CH₃ torsion in methyloxirane: the A–E splitting

The CH₃ group of methyloxirane (SMILES CC1CO1) turns about its C–C bond. In cm⁻¹, on 2π-periodic functions,

H = −5.84 d²/dφ² + V, V = 929(1 − cos 3φ)/2 − 13(1 − cos 6φ)/2.

V was fitted to MP2/def2-TZVP energies along a relaxed scan, and F = 5.84 comes from the reduced moment of inertia; the rounded numbers define H.

H mixes the waves exp(imφ) only within a class of m modulo 3. Let E_A and E_E be the lowest levels for m ≡ 0 and m ≡ 1, and bound δ = E_E − E_A. All claims are about this model, not about experiment.

Bounds, including derived ones, are rounded outwards (lower ones down, upper ones up). Widths, ratios and the difference of two Ritz values come from the printed numbers.

With c = cos 3φ, V = 451.5 − 464.5c + 13c² ≥ 0. The positive function exp(bc) has local energy Hψ/ψ = V + 52.56(bc − b²(1 − c²)). At b = 1.9 that is 261.7584 − 364.636c + 202.7416c², least at c = 0.899, so by Barta's inequality both levels are at least 97.80.

In plane waves the diagonal is 5.84m² + 458, and m is coupled to m ± 3 by −232.25 and to m ± 6 by 3.25. For E_E keep the 5 waves m = −5, −2, 1, 4, 7, whose diagonal entries are 604, 481.36, 463.84, 551.44, 744.16. The lowest eigenvector of this block is about (0.263, 0.567, 0.644, 0.415, 0.149), and gives E_E ≤ 112.0.

Since V ≥ 0 and E_E ≤ 112, on the omitted waves H − E_E is at least the diagonal matrix 5.84m² − 112, which is 261.76 at m = −8, 472 at m = 10, 594.64 at m = −11 and 874.96 at m = 13, and larger beyond. Eliminating them (a Schur complement) therefore takes at most Σₘ H_am H_mb/(5.84m² − 112) from the block, as a matrix in a and b. The corners lose 232.25²/261.76 + 3.25²/594.64 = 206.08 at m = −5 and 232.25²/472 + 3.25²/874.96 = 114.29 at m = 7; the off-diagonal entries beside them lose −2.88 and −1.60, and the diagonal loses 0.0404 at m = −2 and 0.0224 at m = 4. With 87.2 subtracted from its diagonal, the lowered block has the positive pivots 310.7, 224.8, 141.6, 94.05, 2.4. So E_E ≥ 87.2.

Keeping more waves of least |m| in each class gives (fewer than 3 do not bound δ, and are left out):

waves | E_A | E_E | δ | width/final δ | time
3 | [−579, 157] | ≤ 160.6 | no bound | – | 7 ms
5 | [95.5, 110.4] | [87.2, 112.0] | [−24, 17] | 360000 | 20 ms
7 | [104.28, 104.83] | [104.08, 105.02] | [−0.8, 0.8] | 14000 | 30 ms
9 | [104.492, 104.505] | [104.488, 104.513] | [−0.017, 0.021] | 340 | 50 ms
11 | [104.49592, 104.49605] | [104.49599, 104.49631] | [−0.00006, 0.00039] | 4.0 | 70 ms
13 | [104.49594782, 104.49594853] | [104.4960600, 104.4960622] | [0.0001114, 0.0001144] | 0.027 | 90 ms
15 | [104.4959479330, 104.4959479352] | [104.4960604086, 104.4960604167] | [0.000112473, 0.000112484] | 9.8×10⁻⁵ | 100 ms

With 3 waves the omitted floor, 146 at |m| = 5, is not above the rounded upper bound 160.6, so E_E has no Schur bound. Barta's bound misses E_A by 6.7, or 60000 times δ, and the Schur bound overtakes it with 7 waves. The two levels' brackets separate with 13 waves. The difference of two Ritz values is no bound: with 11 waves it is 0.00026. For methyloxirane the splitting is 3.3718 to 3.3722 MHz, 1.93×10⁻⁵ of the free rotor's value 5.84 cm⁻¹.

Changing one thing at a time:

change | waves | E_A | δ | lower end/0.000112473
CD₃ (F = 3.21) | 21 | [78.041, 78.042] | [2.936×10⁻⁷, 2.937×10⁻⁷] | 0.00261
CT₃ (F = 2.34) | 23 | [66.831, 66.832] | [5.816×10⁻⁹, 5.817×10⁻⁹] | 5.17×10⁻⁵
cos 6φ term dropped | 17 | [107.09, 107.10] | [0.000102052, 0.000102053] | 0.907
coefficient 929 lowered to 790 | 15 | [95.707, 95.708] | [0.0003682, 0.0003683] | 3.27
coefficient 929 raised to 1100 | 17 | [114.42, 114.43] | [2.901×10⁻⁵, 2.902×10⁻⁵] | 0.258

Without the term in cos 6φ H is Mathieu's operator with q = 929/52.56 ≈ 17.6750. The deep-well formula 315.36·√(2/π)·q^(3/4)·exp(−4√q) gives 0.0001079, which is 1.06 times the certified 0.000102052.

Gaps and ratios use the printed bounds unless stated. Intermediate decimals and uncertified values are each rounded from full precision. The final splitting is the row with 15 waves.